The saturation field of a Heisenberg magnet on an open chain of six sites

Site i has spin sᵢ and spin vector Sᵢ (ħ = 1). When −BΣᵢ Sᵢᶻ is added, the fully polarized state is a ground state exactly when B ≥ B*. Enclose B* for
  (a) H = S₁·S₂ + S₂·S₃ + S₃·S₄ + S₄·S₅ + S₅·S₆, with spin 1/2 on sites 1, 3, 4 and 6; 1 on sites 2 and 5
  (b) H = 2S₁·S₂ + S₂·S₃ + 2S₃·S₄ + 2S₄·S₅ + 2S₅·S₆, with spin 1 on sites 1, 2, 5 and 6; 1/2 on sites 3 and 4
  (c) H = 2S₁·S₂ + S₂·S₃ + S₃·S₄ + S₄·S₅ + 2S₅·S₆, with all spins 1/2

Bounds are rounded outwards (lower ones down, upper ones up). Percentages come from the rounded numbers as printed.

(a) Put nᵢ = sᵢ − Sᵢᶻ ≥ 0 and let J be the couplings. Counted from the polarized state, the energy is Σ Jnᵢnⱼ + Σ (B − Σⱼ Jsⱼ)nᵢ plus the transverse exchange. With |A|² = A†A, that exchange is the cross part of W/2, where
  W = (1/3)|3S₁⁺ + S₂⁺|² + (1/3)|S₅⁺ + 3S₆⁺|² + (1/42)|7S₂⁺ + 6S₃⁺|² + (1/42)|6S₄⁺ + 7S₅⁺|² + (1/56)|8S₃⁺ + 7S₄⁺|² + (15/56)|S₄⁺|².
The rest of W is Σ κᵢSᵢ⁻Sᵢ⁺, and Sᵢ⁻Sᵢ⁺ = nᵢ(2sᵢ + 1 − nᵢ) ≤ 2sᵢnᵢ. Both W and Σ Jnᵢnⱼ are nonnegative and can be dropped. So no number of flips lowers the energy once B ≥ Σⱼ Jsⱼ + κᵢsᵢ at every site:
site | Σⱼ Jsⱼ | κᵢ | field
1 | 1 | 3 | 5/2
2 | 1 | 1/3 + 7/6 = 3/2 | 5/2
3 | 3/2 | 6/7 + 8/7 = 2 | 5/2
4 | 3/2 | 6/7 + 7/8 + 15/56 = 2 | 5/2
5 | 1 | 1/3 + 7/6 = 3/2 | 5/2
6 | 1 | 3 | 5/2
So B* ≤ 5/2.

One magnon, made by Σ uᵢSᵢ⁻, lowers the energy if B < Σ Jsᵢsⱼ(uᵢ − uⱼ)²/Σ sᵢuᵢ². With u = (2, −3, 6, −6, 3, −2),
  B* ≥ [5² + 9² + (1/4)·12²]/[2² + 2·3² + 6²] = 71/29 ≥ 2.4482.

Hence 2.4482 ≤ B* ≤ 2.5, a gap of 2.1% of the lower bound. Numerically (uncertified) B* ≈ 2.4516, so the upper bound has 93% of the slack.

(b) Now
  W = (1/14)|7S₁⁺ + 4S₂⁺|² + (1/14)|4S₅⁺ + 7S₆⁺|² + (1/91)|13S₂⁺ + 7S₃⁺|² + (1/266)|28S₄⁺ + 19S₅⁺|² + (1/741)|38S₃⁺ + 39S₄⁺|² + (176/39)|S₃⁺|².
It is enough that B reach these fields:
site | Σⱼ Jsⱼ | κᵢ | field
1 | 2 | 7/2 | 11/2
2 | 5/2 | 8/7 + 13/7 = 3 | 11/2
3 | 2 | 7/13 + 76/39 + 176/39 = 7 | 11/2
4 | 3 | 56/19 + 39/19 = 5 | 11/2
5 | 3 | 8/7 + 19/14 = 5/2 | 11/2
6 | 2 | 7/2 | 11/2
So B* ≤ 11/2.

With u = (0, 0, −1, 3, −3, 2),
  B* ≥ [(1/2)·1² + (1/2)·4² + 6² + 2·5²]/[(1/2)·1² + (3/2)·3² + 2²] = 21/4 = 5.25.

Hence 5.25 ≤ B* ≤ 5.5, a gap of 4.8% of the lower bound. Numerically B* ≈ 5.2646, so the upper bound has 94% of the slack.

(c) Now
  W = (1/3)|3S₁⁺ + 2S₂⁺|² + (1/6)|2S₂⁺ + 3S₃⁺|² + (1/6)|3S₃⁺ + 2S₄⁺|² + (1/3)|2S₅⁺ + 3S₆⁺|² + (1/6)|3S₄⁺ + 2S₅⁺|² + (5/6)|S₄⁺|².
It is enough that B reach these fields:
site | Σⱼ Jsⱼ | κᵢ | field
1 | 1 | 3 | 5/2
2 | 3/2 | 4/3 + 2/3 = 2 | 5/2
3 | 1 | 3/2 + 3/2 = 3 | 5/2
4 | 1 | 2/3 + 3/2 + 5/6 = 3 | 5/2
5 | 3/2 | 4/3 + 2/3 = 2 | 5/2
6 | 1 | 3 | 5/2
So B* ≤ 5/2.

With u = (−2, 3, −2, 2, −3, 2),
  B* ≥ [(3/2)·5² + (1/4)·4²]/[2·2² + 3²] = 83/34 ≥ 2.4411.

Hence 2.4411 ≤ B* ≤ 2.5, a gap of 2.4% of the lower bound. Numerically B* ≈ 2.4516, so the upper bound has 82% of the slack.